Contact forces on a line: energy bounds for ABCD with masses 1 : 2 : 1 : 3

Particles on a continuous line, at zero total momentum, have H = Σpᵢ²/2mᵢ − Σgᵢⱼ δ(xᵢ − xⱼ), with ħ = 1, masses m_A = 1, m_B = 2, m_C = 1 and m_D = 3, and couplings g_AB = 1, g_AC = 3, g_AD = 4, g_BC = 4, g_BD = 1 and g_CD = 1. Bound the bottom E of the spectrum of ABCD, and test its stability.

Bounds given as decimals are rounded outwards (lower ones down, upper ones up), and decimal values of ε down. Percentages come from the printed numbers.

Pairs. If the kinetic energy is shared out as Σaᵢⱼpᵢⱼ², with pᵢⱼ conjugate to xᵢ − xⱼ, each attractive pair contributes at least −g²/4a. With μ the reduced mass, the naive a = 1/(6μ) drops the pairs' overall motion, and Hall and Post's a = (mᵢ + mⱼ)/(2μΣm) does not. Their optimized version also mixes spectators' momenta into each pᵢⱼ (particles are numbered alphabetically). Percentages are gaps to the best upper bound, relative to its size.
The attractive pairs AB, AC, AD, BC, BD and CD get a = (1/4, 1/3, 2/9, 1/4, 5/36, 2/9) and E ≥ −1 − 27/4 − 18 − 16 − 9/5 − 9/8 = −1787/40 (114%), or a = (9/28, 2/7, 8/21, 9/28, 25/84, 8/21) and E ≥ −7/9 − 63/8 − 21/2 − 112/9 − 21/25 − 21/32 ≥ −33.10 (59%). With p₁₂ = (p₁ − p₂)/2 − (7/58)p₃ + (3/58)p₄, p₁₃ = (p₁ − p₃)/2 − (5/62)p₂ + (7/62)p₄, p₁₄ = (p₁ − p₄)/2 − (3/20)p₂ − (1/10)p₃, p₂₃ = (p₂ − p₃)/2 + (1/24)p₁ + (1/12)p₄, p₂₄ = (p₂ − p₄)/2 − (9/46)p₁ + (3/46)p₃ and p₃₄ = (p₃ − p₄)/2 − (11/54)p₁ − (1/54)p₂, the shares can be a = (0.1602, 0.4956, 0.5322, 0.5700, 0.1507, 0.1484), rounded down, and E ≥ −23.98 (15%).

Orderings. Cut space into the orderings of the particles, and split each contact's g into shares y and y′ for the two orderings that meet there. In one ordering, give the particles numbers u that step up by y from left to right. Completing the squares |∂ᵢΨ + 2mᵢuᵢΨ|², with Σmu shifted to 0, absorbs those shares and leaves the energy ε = −2[Σmu² − (Σmu)²/Σm], so E ≥ min ε. One choice is y = g/2. Another is Barta's, 2mᵢuᵢ = −∂ᵢ ln ψ for ψ = exp(−Σκᵢⱼ|xᵢ − xⱼ|) with κ = μg, and then ε is ψ's local energy. Mirror images are counted together.
Here κ = 2/3 (AB), 3/2 (AC), 3 (AD), 8/3 (BC), 6/5 (BD) and 3/4 (CD).
ordering | ε for y = g/2 | 2mu from ψ | its ε
ABCD | −160/7 | −31/6, −16/5, 41/12, 99/20 | −25.83
ABDC | −20/7 | −31/6, −16/5, 69/20, 59/12 | −1349/45
ACBD | −206/7 | −31/6, −23/12, 32/15, 99/20 | −20.41
ACDB | −62/7 | −31/6, −23/12, 51/20, 68/15 | −21.41
ADBC | −146/7 | −31/6, 21/20, −4/5, 59/12 | −232/9
ADCB | −30 | −31/6, 21/20, −5/12, 68/15 | −844/45
BACD | −122/7 | −68/15, −23/6, 41/12, 99/20 | −22.41
BADC | −150/7 | −68/15, −23/6, 69/20, 59/12 | −239/9
BCAD | −530/7 | −68/15, 5/12, −5/6, 99/20 | −869/90
BDAC | −194/7 | −68/15, −51/20, 13/6, 59/12 | −1859/90
CABD | −68/7 | −59/12, −13/6, 32/15, 99/20 | −1769/90
CBAD | −250/7 | −59/12, 4/5, −5/6, 99/20 | −1501/90
Halving is limited by BCAD, where u = (0, 2, 7/2, 11/2) and E ≥ −2[107 − 22²/7] = −530/7 (263%). Barta's choice is limited by ABDC, and gives E ≥ −1349/45 (44%).

Best shares. Maximizing min ε, with y + y′ ≥ g at each contact, is a convex problem, whose solution is rounded here. The last column compares its multipliers with the orderings' probabilities in the best one-term trial state, each rounded so that they add up to 1.
ordering | y | ε | probability
ABCD | 1.39, 2.27, −0.59 | −21.10 | 0.068 / 0.061
ABDC | 1.56, 1.11, 1.59 | −21.14 | 0.082 / 0.072
ACBD | 1.39, 1.73, 0.26 | −21.13 | 0.072 / 0.070
ACDB | 1.8, 1.21, 0.74 | −21.10 | 0.080 / 0.078
ADBC | 2.36, −0.11, 2.34 | −21.10 | 0.132 / 0.122
ADCB | 2.51, −0.21, 1.66 | −21.09 | 0.105 / 0.115
BACD | −0.39, 3.05, −0.45 | −21.13 | 0.060 / 0.058
BADC | −0.56, 2.27, 1.45 | −21.08 | 0.082 / 0.069
BCAD | 1.51, −0.05, 1.49 | −21.13 | 0.071 / 0.099
BDAC | 0.59, 1.73, 1.2 | −21.09 | 0.086 / 0.080
CABD | 1.61, 1.46, 0.41 | −21.02 | 0.070 / 0.071
CBAD | 2.49, −0.46, 1.64 | −21.08 | 0.092 / 0.105
So E ≥ −21.14, and with six decimals in y, E ≥ −21.10 (1.2%, 0.09 s).

Upper bounds. The state exp(−Σ c × gap between neighbours) is continuous if each rate c depends only on the two groups that the gap separates, and an ordering then has weight Π1/c, as does its mirror image.
Barta's ψ has c = 31/6 (A|BCD), 68/15 (B|ACD), 59/12 (C|ABD), 99/20 (D|ABC), 251/30 (AB|CD), 85/12 (AC|BD) and 247/60 (AD|BC), and the weighted mean of its unrounded ε gives E ≤ −20.38. Rates (4.9, 5.1, 4.8, 5.7, 8.3, 7.2, 4.9) give −20.72, and a sum of six such terms gives −20.86 (5.9 s).

Result. The same method bounds the fragments, whose energies are the break-up thresholds. For the whole cluster, −21.10 ≤ E ≤ −20.86. The thresholds obey E(BC) + E(AD) ≥ −11.34, E(ACD) ≥ −10.50, E(ABC) ≥ −9.59 and E(ABD) ≥ −7.92, and the rest are no lower than the last, so ABCD is stable by at least 9.5.